Two electrons in an elliptic quantum dot

Two electrons in a trap with frequencies 1 and 1.2 have the relative Hamiltonian H = p² + ¼[x² + 1.44y²] + λ/r on ℝ², in oscillator units, with λ = 14. E₁ ≤ E₂ ≤ … are its triplet levels that are even in x and odd in y.

Bounds, including ρ, are rounded outwards (lower ones down, upper ones up). Gaps come from the printed numbers.

At λ = 0, the levels (i + ½) + 1.2(j + ½), with i even and j odd, begin with 2.3 at (0, 1), 4.3 at (2, 1), 4.7 at (0, 3), 6.3 at (4, 1), 6.7 at (2, 3), 7.1 at (0, 5), 8.3 at (6, 1), 8.7 at (4, 3), 9.1 at (2, 5), 9.5 at (0, 7) and 10.3 at (8, 1). The tangent 14/r ≥ 21/3.08 − 7r²/3.08³ takes 0.9583 off each squared trap frequency, leaving modes 0.2042 and 0.6940. So E₁ ≥ 7.961 from 6.8182 + 0.5 × 0.2042 + 1.5 × 0.6940 and E₂ ≥ 8.369 from 6.8182 + 2.5 × 0.2042 + 1.5 × 0.6940.

Trial functions are rᵏ sin lθ exp(−0.275r²), with θ the angle from the x axis and |l| ≤ k ≤ D. H sends rᵏ to (l² − k²)rᵏ⁻² + λrᵏ⁻¹ + (1.1k + 1.1)rᵏ + (0.0575 − 0.11 cos²θ)rᵏ⁺², and between l = 1, 3 and 5, cos²θ has diagonal 1/4, 1/2, 1/2 and couplings 1/4 and 1/4.

Levels rise with λ, and if Eₙ₊₁ ≥ ρ, a state with mean η < ρ and variance σ² proves Eₙ ≥ η − σ²/(ρ − η). So start from E₁₁ ≥ 10.3, and raise λ while the Ritz value of E₁₀ (D = 28) stays under that.
λ | Ritz values just below η | η − σ²/(ρ − η) | from here on
1.75 | 7.94, 8.87, 9.26, 9.69 | 10.26401 − (9.12×10⁻²⁵)/(10.3 − 10.26401) | E₁₀ ≥ 10.264
3.25 | 7.89, 8.63, 9.34, 9.73 | 10.1807 − (1.8×10⁻²²)/(10.264 − 10.1807) | E₉ ≥ 10.18
4.5 | 7.86, 8.33, 9.18, 9.71 | 10.1126 − (9.9×10⁻²²)/(10.18 − 10.1126) | E₈ ≥ 10.112
5.75 | 7.53, 8.26, 8.76, 9.70 | 10.0764 − (1.6×10⁻²¹)/(10.112 − 10.0764) | E₇ ≥ 10.076
6.5 | 6.85, 7.85, 8.49, 9.02 | 10.0052 − (1.1×10⁻²³)/(10.076 − 10.0052) | E₆ ≥ 10.005
9.25 | 6.88, 7.81, 8.95, 9.33 | 9.9365 − (5.2×10⁻²⁵)/(10.005 − 9.9365) | E₅ ≥ 9.936
11 | 7.55, 8.40, 9.59 | 9.8547 − (1.2×10⁻²³)/(9.936 − 9.8547) | E₄ ≥ 9.854
11.5 | 7.73, 8.56 | 9.7664 − (1.0×10⁻²⁴)/(9.854 − 9.7664) | E₃ ≥ 9.766

At λ = 14, take ρ = 9.766. On the lowest two Ritz vectors, each negative eigenvalue μ of H − ρ against (H − ρ)² gives one of Lehmann's lower bounds ρ + 1/μ, from E₂ down. E₁'s gap is relative to its Coulomb shift 6.32.
D | functions | E₂ | E₁ | σ² for E₁ | gap | time
4 | 6 | [8.69, 9.54] | [7.04, 8.65] | 0.15 | 25% | 10 ms
6 | 12 | [9.296, 9.381] | [8.6142, 8.6180] | 0.0038 | 0.060% | 10 ms
8 | 20 | [9.3717, 9.3738] | [8.617230, 8.617278] | 5.4×10⁻⁵ | 0.00076% | 20 ms
12 | 42 | [9.37363534, 9.37363564] | [8.617270327, 8.617270332] | 4.2×10⁻⁹ | 7.9×10⁻⁸% | 30 ms
Neither 4.3 nor 8.369 could have served as Temple's ρ for E₁. E₁'s trial state has weights 0.8495, 0.1462, 0.0043 in l = 1, 3, 5, and under 0.0001 in each other l.